8 repelling beads joined by 11 springs

Classical beads a to h move in three dimensions. Each of the springs ab, af, ag, bc, cd, ch, de, dh, ef, fg, gh has the energy r²/2, and each of the 28 pairs of beads adds 1/r, r being their distance. Springs can cross. Enclose the lowest energy E₀.

Bounds are rounded outwards (lower ones down, upper ones up), the best c down, and energies in other dimensions up. Gaps come from the printed bounds.

For any w > 0, 1/r ≥ m(w) − wr²/2 with m = (3/2)w^(1/3), and equality at w = 1/r³. Giving each pair a weight w leaves Σ m(w) plus a quadratic form in the positions, with the matrix Ω = L − L(w), where L is the springs' graph Laplacian and L(w) that of the weights. So Ω ⪰ 0 proves E₀ ≥ Σ m(w).

Equal weights. The degrees are 3, 2, 3, 3, 2, 3, 3, 3, and det(λ − L) = λ(λ − 2)(λ − 4)²(λ² − 6λ + 6)². Its lowest nonzero root, 1.2679, must cover the eigenvalue 8w of L(w), so w = 0.1584 (rounded down) and E₀ ≥ 22.72.

Paths. There are 11, 14, 3 pairs at graph distances D = 1, 2, 3. Try w = c/D³. By Cauchy–Schwarz a pair's r² is at most D times the sum of r² along a shortest path, so it loads each spring there by c/D², shared equally among such paths. The loads, divided by c, are
gh: 1 + 4/4 + (2/3)/9 = 2.0741
ab bc de ef: 1 + 3/4 + (7/6)/9 = 1.8796
af cd: 1 + 2/4 + (7/6)/9 = 1.6296
ag ch dh fg: 1 + 2/4 + (1/3)/9 = 1.537
Loads up to 1 keep Ω ⪰ 0, so c ≈ 0.4821. The unrounded c gives m ≈ 1.1762, 0.5881, 0.3921 and E₀ ≥ 22.34. Testing Ω directly allows c = 0.6426, for 24.59.

Free weights. E is convex in the Gram matrix of the beads, so its minimum in 7 dimensions is easy to find, and its unrounded distances give the best w, here rounded down.
pairs | D | r | w | m
ab bc de ef | 1 | 1.317 | 0.437 | 1.1383
af cd | 1 | 1.230 | 0.537 | 1.2192
ag ch dh fg | 1 | 1.130 | 0.692 | 1.3268
gh | 1 | 1.356 | 0.401 | 1.1061
ac df | 2 | 2.053 | 0.115 | 0.7294
ae bd bf ce | 2 | 2.257 | 0.087 | 0.6647
ah cg dg fh | 2 | 2.015 | 0.122 | 0.7440
bg bh eg eh | 2 | 1.956 | 0.133 | 0.7657
ad cf | 3 | 2.393 | 0.0729 | 0.6266
be | 3 | 2.730 | 0.0491 | 0.5493
Ω has the diagonal 0.937, 0.637, 0.937, 0.937, 0.637, 0.937, 0.705, 0.705, and exact elimination finds only the positive pivots 0.937, 0.299, 0.106, 0.259, 0.03, 0.004, 0.006. So E₀ ≥ 25.363. Weights of 14 digits (<0.01 s) give 25.374531, and with the best of 150 descents in 3D,
25.374531 ≤ E₀ ≤ 25.374532.

Relative to the upper bound, the gap is 10% with equal weights, 12% with paths, 3.1% with the best c and under 0.0001% with free weights. The relaxed optimum spans 3 dimensions (numerically), with Σx² = 5.24, 5.13, 1.65 along its principal axes. The best energies found in 1D (33.6155) and in 2D (25.9297) obey the same bound.